Delsarte–Yudin bounds for 20 particles on the sphere S² with the flat-topped repulsion exp(−(r/0.8)⁸)

N = 20 classical particles lie on the unit sphere in ℝ³, and r is the chord between two. The energy E sums exp(−(r/0.8)⁸) over all 190 pairs, and E₀ is its minimum. Particles may coincide.

Bounds are rounded outwards (lower ones down, upper ones up). Gaps and the slack on the trial come from the printed bounds.

Write exp(−(r/0.8)⁸) as f(t), with t = x·y = 1 − r²/2. The zonal polynomials of S² are P₁ = t, P₂ = (3t² − 1)/2, P₃ = (5t³ − 3t)/2, P₄ = (35t⁴ − 30t² + 3)/8, P₅ = (63t⁵ − 70t³ + 15t)/8, … By the addition theorem, each structure factor S_k = 1 + (1/10) Σ_pairs P_k(t) is a sum of squares. For h = Σ c_k P_k,
E = 200 c₀ − 10 h(1) + Σ_pairs (f − h) + 10 Σ_(k≥1) c_k S_k,
so E₀ ≥ 200 c₀ − 10 h(1) if h ≤ f and c₁, c₂, … ≥ 0. Numerically f = 0.145 + 0.367 P₁ + 0.422 P₂ + 0.303 P₃ + 0.0883 P₄ − 0.104 P₅ − 0.189 P₆ − 0.151 P₇ + … The negative P₅ term rules out h = f.

Linear programs find h, and interval arithmetic proves h ≤ f. The dual optimum (uncertified) gives a particle w partners at each contact point t, and its first negative S_k shows the least degree worth trying next. Up to degree 2 nothing beats h = 0 noticeably.
degree | t (w) with w ≥ 0.01 | f(t) | lower bound | next S_k ≤ −0.002 (k ≤ 30) | seconds
3 | −0.606 (9.3), 0.481 (9.7) | <10⁻¹², 0.001 | 0.09 | S₄ = −5.3 | 0.06
4 | −1 (2), −0.36 (9.3), 0.555 (7.6), 1 (0.13) | <10⁻¹², <10⁻¹², 0.024, 1 | 3.11 | S₅ = −4.1 | 0.07
5 | −0.844 (3.9), −0.239 (7.7), 0.539 (7), 1 (0.38) | <10⁻¹², <10⁻¹², 0.013, 1 | 4.73 | S₈ = −0.29 | 0.05
8 | −1 (0.06), −0.838 (3.9), −0.235 (7.6), 0.541 (7), 1 (0.37) | <10⁻¹², <10⁻¹², <10⁻¹², 0.015, 1 | 4.74 | S₉ = −1.7 | 0.07
11 | −0.863 (3.5), −0.397 (3.6), −0.148 (4.7), 0.542 (6.9), 1 (0.38) | <10⁻¹², <10⁻¹², <10⁻¹², 0.015, 1 | 4.85 | S₁₆ = −0.22 | 0.09
16 | −0.866 (3.4), −0.706 (0.13), −0.39 (3.7), −0.144 (4.5), 0.541 (6.9), 1 (0.38) | <10⁻¹², <10⁻¹², <10⁻¹², <10⁻¹², 0.015, 1 | 4.85 | S₂₃ = −0.17 | 0.09
30 | −0.866 (3.4), …, −0.383 (3.6), −0.143 (4.4), 0.541 (6.9), 1 (0.38) | <10⁻¹², …, <10⁻¹², <10⁻¹², 0.015, 1 | 4.85 | – | 0.1

The best of 300 descents puts the particles on 14 sites, to within r = 0.02: 6 sites holding 2 and 8 sites holding 1. Between sites t runs from −0.964 to 0.621. Its S_k start 0.069, 0.096, 0.21, 0.33, 0.34, 3.7, 4.3. Its verified energy gives 4.85 ≤ E₀ ≤ 7.28. Relative to the upper bound, the gap is 99% at degree 3, 57% at 4, 35% at 5, 35% at 8, 33% at 11, 33% at 16 and 33% at 30.

A short certificate is exactly
h = 0.0734 + 0.207 P₁ + 0.274 P₂ + 0.247 P₃ + 0.148 P₄ + 0.05 P₅,
with h ≤ f proved on 16 subintervals. It has h(1) = 0.9994 against f(1) = 1, so E₀ ≥ 4.68. Its slack on the trial is 2.60. From unrounded values, the S_k supply 61.0% of that, including S₁ (5.5%), S₂ (10.2%), S₃ (20.0%), S₄ (18.8%) and S₅ (6.5%). The table shares out the rest, assigning the trial's pairs to the nearest local minimum of f − h.
t | P₁, P₂, P₃, P₄, P₅ | f | h | pairs | share of slack
−0.844 | −0.844, 0.569, −0.237, −0.076, 0.306 | <10⁻¹² | −0.0001 | 37 | 2.9%
−0.234 | −0.234, −0.418, 0.319, 0.183, −0.332 | <10⁻¹² | −0.0003 | 78 | 9.1%
0.539 | 0.539, −0.064, −0.417, −0.345, −0.001 | 0.0135 | 0.0132 | 69 | 26.9%
1 | 1, 1, 1, 1, 1 | 1.0000 | 0.9994 | 6 | 0.1%

The same h gives E₀ ≥ 0.0367N² − 0.4997N for every N.
N | lower | trial's sites × occupancy | upper
18 | 2.89 | 4×2 + 10×1 | 5.08
19 | 3.75 | 6×2 + 7×1 | 6.56
20 | 4.68 | 6×2 + 8×1 | 7.28
21 | 5.69 | 8×2 + 5×1 | 8.69
22 | 6.76 | 8×2 + 6×1 | 9.57

Must particles come close? If all pairs have r ≥ r₀, h ≤ f is only needed there, and degree 30 gives E ≥ 5.48 for r₀ = 0.2, E ≥ 6.30 for r₀ = 0.3 and E ≥ 7.30 for r₀ = 0.4. The last exceeds the upper bound, so every ground state has a pair with r < 0.4.